Anticommutation bounds for the Kitaev model in a field on a trivalent cage of 3 triangles, 1 quadrilateral, 1 pentagon and 3 hexagons

With Pauli matrices X, Y, Z on 12 sites, H is the sum of
3XᵢXⱼ on i–j = 1–3, 2–8, 4–5, 6–7, 9–10, 11–12
YᵢYⱼ on i–j = 1–9, 2–3, 4–11, 5–6, 7–8, 10–12
3ZᵢZⱼ on i–j = 1–2, 3–4, 5–7, 6–12, 8–9, 10–11
−2Zᵢ on every site
Bound its lowest eigenvalue E₀.

Bounds, including those on the stars' eigenvalues, are rounded outwards (lower ones down, upper ones up). Percentages come from the printed bounds.

The 30 terms alone give E₀ ≥ −12×3 − 6×1 − 12×2 = −66. If strings P anticommute in pairs, (Σ cP)² = Σ c². Split H into such groups, and add up their minima:
  3X₁X₃ + Y₁Y₉ + 3Z₁Z₂ ≥ −√19
  3X₂X₈ + Y₇Y₈ + 3Z₈Z₉ ≥ −√19
  3X₄X₅ + Y₄Y₁₁ + 3Z₃Z₄ ≥ −√19
  3X₆X₇ + Y₅Y₆ + 3Z₅Z₇ ≥ −√19
  3X₉X₁₀ + 3Z₁₀Z₁₁ ≥ −√18
  3X₁₁X₁₂ + Y₁₀Y₁₂ + 3Z₆Z₁₂ ≥ −√19
  Y₂Y₃ − 2Z₂ ≥ −√5
  the 11 terms left, one by one, ≥ −22
So E₀ ≥ −5×√19 − √18 − √5 − 11×2 ≥ −50.274.

Halving some terms between two groups does better:
  1.5X₁X₃ + 0.5Y₁Y₉ − 2Z₁ ≥ −√6.5
  1.5X₁X₃ + 0.5Y₂Y₃ − 2Z₃ ≥ −√6.5
  1.5X₂X₈ + 0.5Y₂Y₃ + 3Z₁Z₂ ≥ −√11.5
  1.5X₂X₈ + 0.5Y₇Y₈ − 2Z₈ ≥ −√6.5
  1.5X₄X₅ + 0.5Y₄Y₁₁ + 3Z₃Z₄ ≥ −√11.5
  1.5X₄X₅ + 0.5Y₅Y₆ − 2Z₅ ≥ −√6.5
  1.5X₆X₇ + 0.5Y₅Y₆ + 3Z₅Z₇ ≥ −√11.5
  1.5X₆X₇ + 0.5Y₇Y₈ − 2Z₇ ≥ −√6.5
  1.5X₉X₁₀ + 0.5Y₁Y₉ + 3Z₈Z₉ ≥ −√11.5
  1.5X₉X₁₀ + 0.5Y₁₀Y₁₂ − 2Z₁₀ ≥ −√6.5
  1.5X₁₁X₁₂ + 0.5Y₄Y₁₁ + 3Z₁₀Z₁₁ ≥ −√11.5
  1.5X₁₁X₁₂ + 0.5Y₁₀Y₁₂ + 3Z₆Z₁₂ ≥ −√11.5
  the 6 terms left, one by one, ≥ −12
So E₀ ≥ −6×√6.5 − 6×√11.5 − 6×2 ≥ −47.645.

Or split H into stars, each with the field on a site and half of each of its bonds. Their lowest eigenvalues are at least −3.841 for {1…12}, so E₀ ≥ −46.092.

From above, take a stabilizer state with Z₂ = Z₄ = Z₅ = Z₈ = Z₁₁ = Z₁₂ = +1 and X₁X₃ = X₆X₇ = X₉X₁₀ = −1. The other 21 terms average 0, as each anticommutes with one of these (X₂X₈ with Z₂, X₄X₅ with Z₄, X₁₁X₁₂ with Z₁₁, Y₁Y₉ with X₁X₃, Y₂Y₃ with Z₂, Y₄Y₁₁ with Z₄, Y₅Y₆ with Z₅, Y₇Y₈ with Z₈, …). So E₀ ≤ −3×3 − 6×2 = −21.

A Lanczos vector on 4096 states certifies E₀ ≤ −26.72467. Relative to that upper bound, the groups are 78% off, the stars 72% and the stabilizer state 21%. A moment bound minimizes ⟨H⟩ requiring only ⟨O†O⟩ ≥ 0, for O in the span of 1 and:
  the 36 single Paulis (210 moments after symmetry): E₀ ≥ −42.842, 60% off
  the 30 terms, knowing only which anticommute (Lovász): E₀ ≥ −46.087, 72% off
  the terms, with their true products (387 moments): E₀ ≥ −29.711, 11% off
  + all strings on a site or bond (3675 moments, 13 s): E₀ ≥ −28.071, 5.0% off
  + products of touching terms (4872 moments, 32 s): E₀ ≥ −27.213, 1.8% off

Uncertified means of each type of term:
term | Lovász | last relaxation | a ground state
XX | −0.391 | −0.724 | −0.743
YY | −0.130 | −0.253 | −0.210
ZZ | −0.911 | −0.351 | −0.312
Z | 0.911 | 0.264 | 0.270